²⁵Ne in the p1/2–s1/2–d5/2 shell model with a surface delta force

²⁵Ne is modelled as four protons and nine neutrons outside an inert ¹²C core, in the finite basis of the orbits 0p1/2, 1s1/2 and 0d5/2 at ε = 0, 3.1 and 3.9 MeV. They interact only through the surface delta force −4πA δ(Ω₁₂), with all radial integrals set to 1 and A = 2 MeV for pairs of isospin 0 and 1.2 MeV for isospin 1. Bound the ground-state energy E, the lowest of 302 levels.

Bounds are rounded outwards (lower ones down, upper ones up). Gaps come from the printed numbers, and each set of other percentages is rounded to sum to 100%, counting any unlisted rest.

Diagonal elements of the interaction V, in MeV:
p1/2–p1/2, J = 0, 1: −1.20, −2.00
p1/2–s1/2, J = 0, 1: −4.00, −2.67 (T = 0) and 0, −0.80 (T = 1)
p1/2–d5/2, J = 2, 3: −4.00, −2.29 (T = 0) and 0, −1.03 (T = 1)
s1/2–s1/2, J = 0, 1: −1.20, −2.00
s1/2–d5/2, J = 2, 3: −1.60, −4.00 (T = 0) and −1.44, 0 (T = 1)
d5/2–d5/2, J = 0…5: −3.60, −3.26, −0.82, −1.83, −0.34, −2.86
Between J = 0 pairs in p1/2, s1/2, d5/2, V ≈ [−1.20, −1.20, −2.08; −1.20, −1.20, −2.08; −2.08, −2.08, −3.60].

Average over all determinants of protons (p1/2)² (s1/2)², neutrons (p1/2)² (s1/2)² (d5/2)⁵. Pair counts times means of the unrounded V, isospin 0 then 1, are 3·(−2.000) + 3·(−1.200) for p1/2–p1/2, 4·(−3.000) + 12·(−0.600) for p1/2–s1/2, 5·(−3.000) + 15·(−0.600) for p1/2–d5/2, 3·(−2.000) + 3·(−1.200) for s1/2–s1/2, 5·(−3.000) + 15·(−0.600) for s1/2–d5/2 and 10·(−0.720) for d5/2–d5/2. With Σε = 31.9, this centroid, which E can't exceed, is about −61.70.

H is the sum over 78 pairs of V + (ε₁ + ε₂)/12, whose lowest eigenvalues, with their (J, T), are at least −5.518 (0⁺, 1), −5.385 (1⁺, 0), −5.180 (3⁺, 0) and −3.742 (0⁻, 0). So E ≥ 78·(−5.518) ≥ −430.41. By Sasaki's bound one pair state holds at most (13 − 1)/2 = 6 pairs, so filling the multiplets gives E ≥ 18·(−5.518) + 18·(−5.385) + 42·(−5.180) ≥ −413.82.

Minimizing ⟨H⟩ over two-body density matrices that obey necessary conditions gives a lower bound. Coupled to good angular momentum, the matrix has 30 entries, with ⟨T²⟩ ≥ 35/4. D, Q and G require ⟨O†O⟩ ≥ 0 for O = aa, a†a† and a†a, and T1 and T2 require ⟨O†O + OO†⟩ ≥ 0 for a†a†a† and a†a†a, in blocks labelled by the rank, parity and isospin of O. Where a row's optimum clearly violates a block not yet imposed, one is named. The last row gives up isospin averaging, to fix exactly Z = 4 valence protons.
conditions | blocks, largest size | E ≥ | gap | violated eigenvalue | time
D | 16, 3 | −430.40 | 6257% | G(1⁺, 0): −8.4 | 20 ms
DQ | 32, 3 | −160.32 | 1600% | G(1⁺, 0): −1.9 | 30 ms
DG | 36, 3 | −91.59 | 415% | Q(1⁺, 0): −0.36 | 40 ms
DQG | 52, 3 | −79.38 | 205% | T2(3/2⁺, 1/2): −0.23 | 50 ms
+T1 | 75, 8 | −78.61 | 192% | T2(3/2⁺, 1/2): −0.18 | 90 ms
+T2 | 102, 24 | −73.73 | 107% | – | 0.2 s
+sharp Z | 110, 48 | −68.46 | 17% | – | 1 s
From above, Hartree–Fock (0.1 s) gives −64.51 and diagonalization in the better parity sector (146 states, 70 ms) gives −67.50. So −68.46 ≤ E ≤ −67.50 MeV, with the lower bound from the +sharp Z row, whose own certificate isn't printed. Gaps to that upper bound are shares of 5.80 MeV, the trial state's gain below the centroid.

In the trial state, the DQG certificate's squares make up its gap of 11.88 MeV (Q 61%, G 39%). Of its 20 G blocks, these matter most. Listed, from unrounded values, are the lowest eigenvalue at the DQ optimum, the MeV lost if the block is dropped, its squares' value in the trial state, and the main transitions in its leading square.
block | eigenvalue | loss | value | transitions
(3⁺, 0) | −1.91 | 7.9 | 1.83 | 37% d5/2→s1/2, 32% s1/2→d5/2, 31% d5/2→d5/2
(1⁺, 0) | −1.91 | 5.7 | 1.47 | 95% d5/2→d5/2
(2⁻, 0) | −1.55 | 0.24 | 0.21 | 92% d5/2→p1/2, 8% p1/2→d5/2
(3⁻, 0) | −1.55 | 0.21 | 0.17 | 92% d5/2→p1/2, 8% p1/2→d5/2
(0⁻, 0) | −1.49 | 0.14 | 0.04 | 88% s1/2→p1/2, 12% p1/2→s1/2
(1⁻, 0) | −1.49 | 0.14 | 0.06 | 88% s1/2→p1/2, 12% p1/2→s1/2
(2⁺, 0) | −1.83 | 0.13 | 0.91 | 82% d5/2→d5/2, 10% d5/2→s1/2, 8% s1/2→d5/2

The orbits' occupations (uncertified), and the number of pairs in the fullest J = 0 isotriplet, with I the total spin:
optimum | p1/2 | s1/2 | d5/2 | pairs | ⟨I²⟩
DQ | 2.98 | 2.60 | 7.41 | 21.86 | −209.8
DQG | 3.62 | 2.43 | 6.95 | 2.91 | 0.0
+T1 | 3.28 | 2.48 | 7.24 | 2.96 | 0.0
+T2 | 3.61 | 2.54 | 6.85 | 2.86 | 0.4
Hartree–Fock | 4.00 | 2.89 | 6.11 | 3.00 | 14.2
diagonalization | 3.68 | 2.81 | 6.51 | 2.85 | 8.8
The +T2 optimum is still no state, as an odd number of nucleons has ⟨I²⟩ ≥ 3/4.

The lowest level of each of these spins, with the same H, has these two lower bounds and upper bound:
I | DQG | +T2, proton number fixed exactly | E ≤
1/2 | −79.30 | −68.12 | −67.28
3/2 | −78.96 | −68.46 | −64.09
5/2 | −78.30 | −68.12 | −67.50
7/2 | −77.23 | −67.16 | −64.57
9/2 | −75.75 | −65.63 | −63.55
11/2 | −73.79 | −63.51 | −61.32
13/2 | −71.32 | −60.44 | −59.62
These figures can't order I = 1/2 or 3/2 against I = 5/2. Above the I = 5/2 level, I = 7/2 lies at 0.34 to 3.55, I = 9/2 lies at 1.87 to 4.57 and I = 11/2 lies at 3.99 to 6.80 MeV, and I = 13/2 lies above it too.